One electron on the bare nuclei of C₅H₈ (SMILES C=CCC=C)

The 13 nuclei of C₅H₈ are fixed by this idealized Z-matrix, in bohr and degrees:
C1
C2 C1 2.55
C3 C2 2.85 C1 124
C4 C3 2.85 C2 111 C1 −120
C5 C4 2.55 C3 124 C2 −120
H6 C1 2.05 C2 122 C3 0
H7 C1 2.05 C2 121 C3 180
H8 C2 2.05 C1 119 H6 180
H9 C3 2.05 C2 111 C1 5
H10 C3 2.05 C2 109 C1 120
H11 C4 2.05 C3 117 C2 65
H12 C5 2.05 C4 121 C3 180
H13 C5 2.05 C4 122 C3 0
One nonrelativistic electron in ℝ³ has H = −½Δ − Σ Zᵢ/rᵢ in atomic units. We enclose the deepest levels of this ion, C₅H₈³⁷⁺.

Bounds are rounded outwards (lower ones down, upper ones up). Percentages come from the printed numbers.

Near a nucleus Z, the other 12 attract by Φ + U₁ + U₂ + …, where the multipole Uₗ has the angular mean square (Mₗrˡ)²/(2l+1), so M₁ is the field. Its 1s level should be near e = −Z²/2 − Φ. Distances are shown rounded, but all sums use them unrounded.
C1: Φ = 6/2.55 + 6/4.77 + 6/6.73 + 6/9.02 + 2×1/2.05 + 1/3.97 + 1/5.02 + 1/6.06 + 1/6.91 + 1/10.6 + 1/9.74 ≈ 7.101, so e ≈ −25.101. The fields, 0.92 from C2, 0.26 from C3, 0.24 from H6, 0.24 from H7 and 8 more, combine to M₁ = 1.25; M₂ = 0.447 and M₃ = 0.212.
C2: Φ = 6/2.55 + 6/2.85 + 6/4.70 + 6/6.73 + 1/4.03 + 1/4.01 + 1/2.05 + 1/4.06 + 1/4.02 + 1/5.42 + 1/8.39 + 1/7.31 ≈ 8.548, so e ≈ −26.548. The fields, 0.92 from C1, 0.74 from C3, 0.27 from C4, 0.24 from H8 and 8 more, combine to M₁ = 0.752; M₂ = 0.497 and M₃ = 0.238.
C3: Φ = 2×6/4.77 + 2×6/2.85 + 2×1/5.27 + 2×1/6.63 + 2×1/4.20 + 2×1/2.05 ≈ 8.859, so e ≈ −26.859. The fields, 0.74 from C2, 0.74 from C4, 0.26 from C1, 0.26 from C5 and 8 more, combine to M₁ = 0.818; M₂ = 0.260 and M₃ = 0.235.
C4: Φ = 6/6.73 + 6/4.70 + 6/2.85 + 6/2.55 + 1/7.31 + 1/8.39 + 1/5.35 + 1/4.08 + 2×1/4.01 + 1/2.05 + 1/4.03 ≈ 8.550, so e ≈ −26.550. The fields, 0.92 from C5, 0.74 from C3, 0.27 from C2, 0.24 from H11 and 8 more, combine to M₁ = 0.751; M₂ = 0.496 and M₃ = 0.239.
C5: Φ = 6/9.02 + 6/6.73 + 6/4.77 + 6/2.55 + 1/9.74 + 1/10.6 + 1/6.86 + 1/6.08 + 1/4.94 + 1/3.97 + 2×1/2.05 ≈ 7.105, so e ≈ −25.105. The fields, 0.92 from C4, 0.26 from C3, 0.24 from H12, 0.24 from H13 and 8 more, combine to M₁ = 1.25; M₂ = 0.447 and M₃ = 0.211.

Cutting space into disjoint balls and their exterior, with Neumann conditions, lowers every level. For a nucleus alone in a ball of radius d, the slopes of hydrogen's regular s and p solutions at Zd give floors, in units of Z²: C (d = 0.9) has its first two levels above −0.504×36 and −0.183×36; H (d = 0.6) has no level under −2.557. In C3's ball the others attract by at most Σ Z/(distance − 0.9) ≈ 2×6/3.87 + 2×6/1.95 + 2×1/4.37 + 2×1/5.73 + 2×1/3.30 + 2×1/1.15, which rounds up to 12.5. The exterior's potential is harmonic, so it is lowest on some ball's surface. For each ball, here are that attraction, the floors under its first two levels, and the floor under the potential on its surface.
ball | others | first | second | surface
C1, C5 | 9.9 | −28.1 | −16.5 | −16.6
C2, C4 | 12.0 | −30.2 | −18.6 | −18.7
C3 | 12.5 | −30.7 | −19.1 | −19.2
H10 (the worst H) | 11.7 | −14.3 | – | −13.4
So at most 5 levels lie under ρ = −19.2, set by C3's surface, and the ground energy is at least −30.7, against −722 for the united atom.

With that count, Temple's lower bound lies about σ²/(−19.2 − e) under the energy of a trial function with variance σ². A plain 1s has σ² ≈ M₁²/Z² + 9M₂²/2Z⁴ + 45M₃²/Z⁶. The factor 1 + Σ Uₗ(1/(lZ²) + r/((l+1)Z)), over l ≤ L, cancels those multipoles and gains about 9M₁²/4Z⁴ + 15M₂²/2Z⁶ + 525M₃²/8Z⁸.
C1: σ² ≈ 1.25²/36 + 0.447²/288 + 0.212²/1037 ≈ 0.044, and with every remainder bounded it is at most 0.045, costing 0.045/5.90 = 0.0076. Polarizing gains 0.0027 + 3.2×10⁻⁵ + 1.8×10⁻⁶, and leaves σ² ≤ 0.0012, 0.00015, 8.7×10⁻⁵ for L = 1, 2, 3.
C2: σ² ≈ 0.752²/36 + 0.497²/288 + 0.238²/1037 ≈ 0.017, and with every remainder bounded it is at most 0.017, costing 0.017/7.35 = 0.0023. Polarizing gains 0.00098 + 4.0×10⁻⁵ + 2.2×10⁻⁶, and leaves σ² ≤ 0.00098, 8.7×10⁻⁵, 1.7×10⁻⁵ for L = 1, 2, 3.
C3: σ² ≈ 0.818²/36 + 0.260²/288 + 0.235²/1037 ≈ 0.019, and with every remainder bounded it is at most 0.020, costing 0.020/7.66 = 0.0026. Polarizing gains 0.0012 + 1.1×10⁻⁵ + 2.2×10⁻⁶, and leaves σ² ≤ 0.00033, 8.9×10⁻⁵, 2.0×10⁻⁵ for L = 1, 2, 3.
C4: σ² ≈ 0.751²/36 + 0.496²/288 + 0.239²/1037 ≈ 0.017, and with every remainder bounded it is at most 0.017, costing 0.017/7.35 = 0.0023. Polarizing gains 0.00098 + 4.0×10⁻⁵ + 2.2×10⁻⁶, and leaves σ² ≤ 0.00097, 8.7×10⁻⁵, 1.7×10⁻⁵ for L = 1, 2, 3.
C5: σ² ≈ 1.25²/36 + 0.447²/288 + 0.211²/1037 ≈ 0.044, and with every remainder bounded it is at most 0.045, costing 0.045/5.91 = 0.0076. Polarizing gains 0.0027 + 3.2×10⁻⁵ + 1.7×10⁻⁶, and leaves σ² ≤ 0.0012, 0.00015, 8.7×10⁻⁵ for L = 1, 2, 3.

Lehmann's method treats the 5 functions together: if (H−λ)(H−ρ) is negative on the span of m of them, m levels lie between λ and ρ. Terms between sites are bounded by Cauchy–Schwarz. This and Ritz's upper bounds take 0.7 s of interval arithmetic. The table has each level's enclosure without polarization, its widths before rounding as L grows, and the best enclosure.
level | near | L=0 | widths at L=1, 2, 3 | best | width/Φ
1 | C3 | [−26.8619, −26.8593] | 4×10⁻⁵, 1×10⁻⁵, 4×10⁻⁶ | [−26.860559, −26.860554] | 6×10⁻⁵%
2 | C4 | [−26.5520, −26.5496] | 0.0001, 1×10⁻⁵, 3×10⁻⁶ | [−26.550691, −26.550687] | 5×10⁻⁵%
3 | C2 | [−26.5507, −26.5483] | 0.0001, 1×10⁻⁵, 3×10⁻⁶ | [−26.549338, −26.549333] | 6×10⁻⁵%
4 | C5 | [−25.1128, −25.1052] | 0.0002, 3×10⁻⁵, 1×10⁻⁵ | [−25.10803, −25.10800] | 0.0004%
5 | C1 | [−25.1088, −25.1012] | 0.0002, 3×10⁻⁵, 1×10⁻⁵ | [−25.10407, −25.10404] | 0.0004%

Only the rounding of the Z-matrix makes Φ differ within {C1, C5} and {C2, C4}, which symmetry would make equivalent. The C levels spread over at least 1.75, from C3 up to C1. To more digits C5's e is in [−25.1052570, −25.1052569], so level 4 lies between 0.00274 and 0.00278 below it. The balls' −30.7 was 14% too low.